Making a bootstrap see the offset charge of a Cooper-pair box with Josephson energy −cos φ − 0.25 cos 2φ + 0.5 cos 4φ

An island has H = 4(n − g)² + V in units of e²/2C, with V = −cos φ − 0.25 cos 2φ + 0.5 cos 4φ and offset charge g = 0.5. The phase has period 2π, and n = −i d/dφ counts Cooper pairs, with no cut-off. Bound the ground energy E₀.

Bounds, including those on the charging energy, ε and the shift, are rounded outwards (lower ones down, upper ones up). Gaps and percentages come from the printed numbers.

The charging energy is 4n² − 4n + 1. With u = exp(iφ), n − g has the same commutators as n, so squares alone can't prove more than the ground energy at g = 0. But charges are integers, which makes P = n(n − 1) nonnegative.

Subtracting
  2.8n(n − 1)
leaves the charging energy 1.2n² − 1.2n + 1, which is at least 0.7 for all real n. Its offset can only raise the energy, so E₀ ≥ 0.7 + min ε, where ε is the local energy of any exp F under 1.2n² + V. Take
  F = 0.73 cos φ − 0.03 cos 2φ − 0.02 cos 4φ
  ∂F = −0.73 sin φ + 0.06 sin 2φ + 0.08 sin 4φ
  ε = −0.32574 − 0.07144 cos φ − 0.08002 cos 2φ + 0.01752 cos 3φ + 0.11816 cos 4φ − 0.07008 cos 5φ + 0.00576 cos 6φ + 0.00384 cos 8φ
A sum of squares proves ε ≥ −0.46, so E₀ ≥ 0.24. On the charge states −1, 0, 1, 2,
  H = [9, −0.5, −0.125, 0; −0.5, 1, −0.5, −0.125; −0.125, −0.5, 1, −0.5; 0, −0.125, −0.5, 9],
and the vector (0.07, 1, 1, 0.07) gives E₀ ≤ 0.4544.

Level L imposes ⟨O†O⟩ ≥ 0 on products of up to L of V's exponentials, or up to L − 1 and one charge, and ⟨O†PO⟩ ≥ 0 on products of up to L − 1. The duals are checked exactly. The gap is the distance to the best upper bound, relative to the shift E₀(g) − E₀(0) ≈ 0.583.

L | free moments | lower bound without P | with P | gap | seconds
1 | 12 | −0.18 | 0.25 | 0.35 | 0.01
2 | 35 | −0.1311 | 0.4502 | 0.0022 | 0.04
3 | 59 | −0.13107236 | 0.45151155 | 3.1×10⁻⁷ | 0.2

A trial state with |n| ≤ 30 gives E₀ ≤ 0.45151173. At g = 0, the last bound without P and a similar trial state put E₀(0) in [−0.13107236, −0.13107235], so the shift lies in [0.58258390, 0.58258409]. At level 2 the heaviest term with P is about 3.1 O†PO, with O ≈ 1 − 0.1u − 0.1u⁻¹, rounded to tenths and without any smaller terms.

kept at level 2 (selected cases) | lower bound | part of the full gain
no P | −0.1311 | 0%
only ⟨P⟩ ≥ 0 | 0.3176 | 77.2%
everything | 0.4502 | 100%

The last optimum without P has ⟨n⟩ = g and ⟨n(n − 1)⟩ = −0.22, which no integer charge allows.

As the offset varies:

g | E₀, from level 2 and a trial state
0.1 | [−0.096031, −0.096010]
0.2 | [0.006776, 0.006829]
0.3 | [0.16724, 0.16739]
0.4 | [0.35132, 0.35177]